The order of the low levels of LiH₅⁶⁺ (2 × 3 ladder, R = 1.5 bohr)

Two electrons move in the continuum around fixed nuclei: H(1), Li and H(2) are one row of a square grid of spacing R, and H(3), H(4) and H(5) lie beside them in that order, where R = 1.5. In atomic units Ĥ = h₁ + h₂ + 1/r₁₂, with h = −∇²/2 − 1/r_H(1) − 3/r_Li − 1/r_H(2) − 1/r_H(3) − 1/r_H(4) − 1/r_H(5). Energies omit the nuclear repulsion, 4·1/1.5 + 3·3/1.5 + 2·1/2.121 + 2·3/2.121 + 2·1/3 + 2·1/3.354 ≈ 13.701. The point group is C2v, with H(1) at (0, −1.50, −0.56), Li at (0, 0, −0.56), H(3) at (0, −1.50, 0.94) and H(4) at (0, 0, 0.94) and the others placed by symmetry. Levels are numbered 1¹A₁, 2¹A₁, … in each sector. How much of their order can be proved?

Bounds are rounded outwards (lower ones down, upper ones up). Gaps come from the printed numbers.

The states of h below −1.5 are counted by the eigenvalues above 1 of its Birman–Schwinger kernel. Expanding that in 1710 Sturmians, with a bound on the rest, shows that eigenvalue number 29 is at most 0.989, so there are only 28: 12×a₁ + 7×b₂ + 6×b₁ + 3×a₂. Gaussian orbitals |i⟩ approximate those, and 2×b₁ + 4×a₁ + 2×b₂ + a₂ more allow for correlation. Bounds on their residuals prove h ≥ Σ eᵢ|i⟩⟨i| − 1.5(1 − P), where P projects on all 37. These are the main ones used below, with their radius about the centre of charge, their mean inverse distance from each kind of centre (which shows where they sit) and their e:

orbital | √⟨r²⟩ | ⟨1/r_H(1)⟩ | ⟨1/r_Li⟩ | ⟨1/r_H(3)⟩ | ⟨1/r_H(4)⟩ | e
1a₁ | 0.781 | 0.67 | 2.98 | 0.48 | 0.69 | −7.472
2a₁ | 1.29 | 0.55 | 0.89 | 0.69 | 1.27 | −4.558
1b₂ | 1.50 | 0.83 | 0.81 | 0.61 | 0.62 | −4.349
3a₁ | 1.75 | 0.84 | 0.81 | 0.50 | 0.62 | −3.718
1b₁ | 1.4 | 0.56 | 0.90 | 0.47 | 0.64 | −3.669
2b₂ | 1.9 | 0.59 | 0.61 | 0.78 | 0.63 | −3.251
4a₁ | 1.8 | 0.55 | 0.76 | 0.47 | 0.70 | −3.023
5a₁ | 2.0 | 0.47 | 0.72 | 0.73 | 0.64 | −2.876
1a₂ | 2.0 | 0.54 | 0.56 | 0.48 | 0.50 | −2.648

Without repulsion a configuration has its bare energy, the sum of its e. A state with an electron outside P is only known to lie above −7.472 − 1.5 = −8.972, a ceiling on every bound from these orbitals. Bazley's projection restores part of the repulsion: by Cauchy–Schwarz, 1/r₁₂ is at least the operator that is (Q r₁₂ Q)⁻¹ on a set Q of configurations and 0 elsewhere, so that replacement lowers every level. Here Q holds all 1369 products, and the true Ĥ in the same space gives upper bounds (62 s). Each gap is relative to the level's distance below the one-electron ion at −7.462.

level | leading configuration (uncertified) | its bare energy | lower | upper | gap
1¹A₁ | (1a₁)² 96% | −7.472 − 7.472 = −14.944 | −13.384 | −13.216 | 2.9%
1³A₁ | 1a₁ 2a₁ 98% | −7.472 − 4.558 = −12.030 | −11.362 | −11.334 | 0.72%
2¹A₁ | 1a₁ 2a₁ 94% | −7.472 − 4.558 = −12.030 | −11.248 | −11.179 | 1.9%
1³B₂ | 1a₁ 1b₂ 98% | −7.472 − 4.349 = −11.821 | −11.135 | −11.107 | 0.77%
1¹B₂ | 1a₁ 1b₂ 95% | −7.472 − 4.349 = −11.821 | −11.072 | −11.027 | 1.3%
2³A₁ | 1a₁ 3a₁ 98% | −7.472 − 3.718 = −11.190 | −10.551 | −10.520 | 1.0%
3¹A₁ | 1a₁ 3a₁ 93% | −7.472 − 3.718 = −11.190 | −10.496 | −10.445 | 1.7%
1³B₁ | 1a₁ 1b₁ 97% | −7.472 − 3.669 = −11.141 | −10.406 | −10.380 | 0.89%
1¹B₁ | 1a₁ 1b₁ 93% | −7.472 − 3.669 = −11.141 | −10.331 | −10.286 | 1.6%
2³B₂ | 1a₁ 2b₂ 97% | −7.472 − 3.251 = −10.723 | −10.171 | −10.136 | 1.3%
2¹B₂ | 1a₁ 2b₂ 94% | −7.472 − 3.251 = −10.723 | −10.147 | −10.100 | 1.8%
3³A₁ | 1a₁ 4a₁ 91% | −7.472 − 3.023 = −10.495 | −9.864 | −9.833 | 1.3%
4³A₁ | 1a₁ 5a₁ 92% | −7.472 − 2.876 = −10.348 | −9.815 | −9.781 | 1.5%
4¹A₁ | 1a₁ 4a₁ 85% | −7.472 − 3.023 = −10.495 | −9.815 | −9.765 | 2.2%
5¹A₁ | 1a₁ 5a₁ 85% | −7.472 − 2.876 = −10.348 | −9.749 | −9.675 | 3.3%
1³A₂ | 1a₁ 1a₂ 97% | −7.472 − 2.648 = −10.120 | −9.601 | −9.580 | 0.99%
1¹A₂ | 1a₁ 1a₂ 97% | −7.472 − 2.648 = −10.120 | −9.597 | −9.575 | 1.0%

The same calculation puts every other level at −9.535 or above, so exactly 9·1 + 8·3 = 33 states lie lower, counting each level's spin and spatial degeneracy. The proved order is 1¹A₁ < 1³A₁ < 2¹A₁ < 1³B₂ < 1¹B₂ < 2³A₁ < 3¹A₁ < 1³B₁ < 1¹B₁ < {2³B₂, 2¹B₂} < 3³A₁ < {4³A₁, 4¹A₁} < 5¹A₁ < {1³A₂, 1¹A₂}, with overlapping enclosures in braces.

Separate Temple–Lehmann bounds with correlated Gaussians narrow 1¹A₁ to [−13.228077, −13.227896], 1³A₁ to [−11.33837, −11.33562], 2¹A₁ to [−11.1902, −11.1854], 1³B₂ to [−11.11128, −11.10937] and 3¹A₁ to [−10.463, −10.451].

Where one configuration makes up at least half of both a triplet and a singlet of the same symmetry, the best of these enclosures test Hund's rule. The means are those of the pure configuration in each spin:

configuration | levels | ⟨r₁₂⟩ | ⟨1/r₁₂⟩ | singlet − triplet | lower level
1a₁ 2a₁ | 1³A₁, 2¹A₁ | 1.62, 1.52 | 0.708, 0.886 | [0.14542, 0.15297] | triplet
1a₁ 1b₂ | 1³B₂, 1¹B₂ | 1.59, 1.47 | 0.734, 0.858 | [0.03737, 0.08428] | triplet
1a₁ 3a₁ | 2³A₁, 3¹A₁ | 1.69, 1.65 | 0.679, 0.791 | [0.057, 0.100] | triplet
1a₁ 1b₁ | 1³B₁, 1¹B₁ | 1.49, 1.37 | 0.793, 0.945 | [0.049, 0.120] | triplet
1a₁ 2b₂ | 2³B₂, 2¹B₂ | 2.00, 1.98 | 0.582, 0.626 | [−0.011, 0.071] | undecided
1a₁ 4a₁ | 3³A₁, 4¹A₁ | 1.77, 1.72 | 0.681, 0.777 | [0.018, 0.099] | triplet
1a₁ 5a₁ | 4³A₁, 5¹A₁ | 2.15, 2.12 | 0.567, 0.675 | [0.032, 0.140] | triplet
1a₁ 1a₂ | 1³A₂, 1¹A₂ | 2.06, 2.05 | 0.555, 0.566 | [−0.017, 0.026] | undecided